Anharmonic zero-point energy of singlet SiI₂

In dimensionless normal coordinates q ∈ ℝ³, without rotational and Coriolis terms, model singlet SiI₂ by H = Σωᵢ(pᵢ² + qᵢ²)/2 + V₃ + V₄ + 0.003Σqᵢ⁶, with pᵢ = −i∂ᵢ. In cm⁻¹, ω₁ = 329 (Si–I stretch), ω₂ = 325 (Si–I stretch) and ω₃ = 83 (bend), and

V₃ = −33q₁²q₂ − 5.7q₂³ − 7.2q₂²q₃ − 1.4q₃³,
V₄ = 0.41q₁⁴ + 2.7q₁²q₂² − 0.49q₁²q₃² + 0.027q₂⁴ − 0.093q₂²q₃² + 0.045q₃⁴.

These are the leading terms, rounded, of a fit to B3LYP/def2-TZVPP gradients, and the sextic wall is added by hand. Bound the lowest eigenvalue E. All claims are about this model, not about experiment.

Bounds, including any figure marked "at least", are rounded outwards (lower ones down, upper ones up), and the threshold for t is rounded up. Widths and percentages come from the printed numbers.

The wall is needed. Without it, the potential along q = t(0, 1, 1) is 204t² − 14.3t³ − 0.021t⁴, negative beyond t = 14.0, so a wave packet moved out there has arbitrarily low energy.

The harmonic ground state has energy 368.5, plus ¾(0.41 + 0.027 + 0.045) + ¼(2.7 − 0.49 − 0.093) = 0.89075 from V₄ and 0.016875 from the wall. So E ≤ 369.407625. At second order, V₃'s mean slopes lower this by 25.05²/650 + 5.7²/166 = 1.161, and its three-quantum states by 0.326 (0.277 from q₁²q₂). The result, 367.921, is no bound.

For polynomials Wᵢ(q), ‖(∂ᵢ + Wᵢ)ψ‖² ≥ 0 says that pᵢ² ≥ ∂ᵢWᵢ − Wᵢ². So E ≥ L if the potential plus Σωᵢ(∂ᵢWᵢ − Wᵢ²)/2 − L is a sum of squares. A semidefinite program finds W and Gram matrices of sizes 13 and 7, which are then made exact and checked. The slack is the distance from L to the best upper bound, 367.928, relative to the 1.48 by which the harmonic state lies above that.

terms in Wᵢ | coefficients | L | slack | time
linear | 7 | 289.4 | 5310% | 100 ms
linear, and qᵢ², qᵢ³ | 12 | 337.2 | 2080% | 90 ms
any quadratic (without qᵢ³) | 17 | 366.4 | 103% | 90 ms
cubic in qᵢ and one other mode | 30 | 367.79 | 9.3% | 90 ms
any cubic | 33 | 367.79 | 9.3% | 100 ms

Ritz's method gives E ≤ 368.249 with up to 2 quanta (10 states) and 367.928 with up to 4 quanta (35 states). Up to 14 quanta change none of these digits.

The last certificate's largest terms are

W₁ ≈ 1.001q₁ − 0.073q₁q₂ + 0.004q₁q₃ + 0.001q₁q₂² + 0.001q₁³
W₂ ≈ 0.999q₂ − 0.055 − 0.027q₁² − 0.017q₂² − 0.016q₂q₃
W₃ ≈ 0.999q₃ − 0.042 − 0.023q₂² − 0.017q₃² − 0.015q₁²

To first order, −33q₁²q₂ calls for 2·(−33)/983 = −0.067 as the coefficient of q₁q₂ in W₁; the optimum has −0.073. The dual program is a relaxation: it minimizes the energy over moments of q that obey just these inequalities. The next table gives the fall in L when one Wᵢ alone is kept linear, and uncertified moments for linear W / cubic W / the best Ritz state.

mode | loss | ⟨q⟩ | ⟨q²⟩ | ⟨q⁴⟩
1 (329) | 12 | 0 | 0.632 / 0.503 / 0.502 | 27.83 / 0.61 / 0.76
2 (325) | 19 | 0.033 / 0.077 / 0.077 | 0.641 / 0.509 / 0.508 | 22.50 / 0.69 / 0.78
3 (83) | 2.1 | 0.077 / 0.070 / 0.070 | 0.785 / 0.508 / 0.508 | 30.73 / 0.77 / 0.78

Of the first row's slack, the second row (one-mode terms) removes 61%, and the fourth (those and pairs of modes) 99.82%. For this model of singlet SiI₂, 367.79 ≤ E ≤ 367.928, a width of 0.038% of E. The harmonic value 368.5 is too high by at least 0.57, and the second-order one is not excluded. With the wall raised from 0.003, the same methods give [367.886, 367.963] (width 0.077) at 0.009 and [367.993, 368.086] (width 0.093) at 0.03.

Gaps and ratios use the printed bounds unless stated. Intermediate decimals and uncertified values are each rounded from full precision. The final lower bound is the row 'any cubic', and needs its whole certificate, not just the terms printed.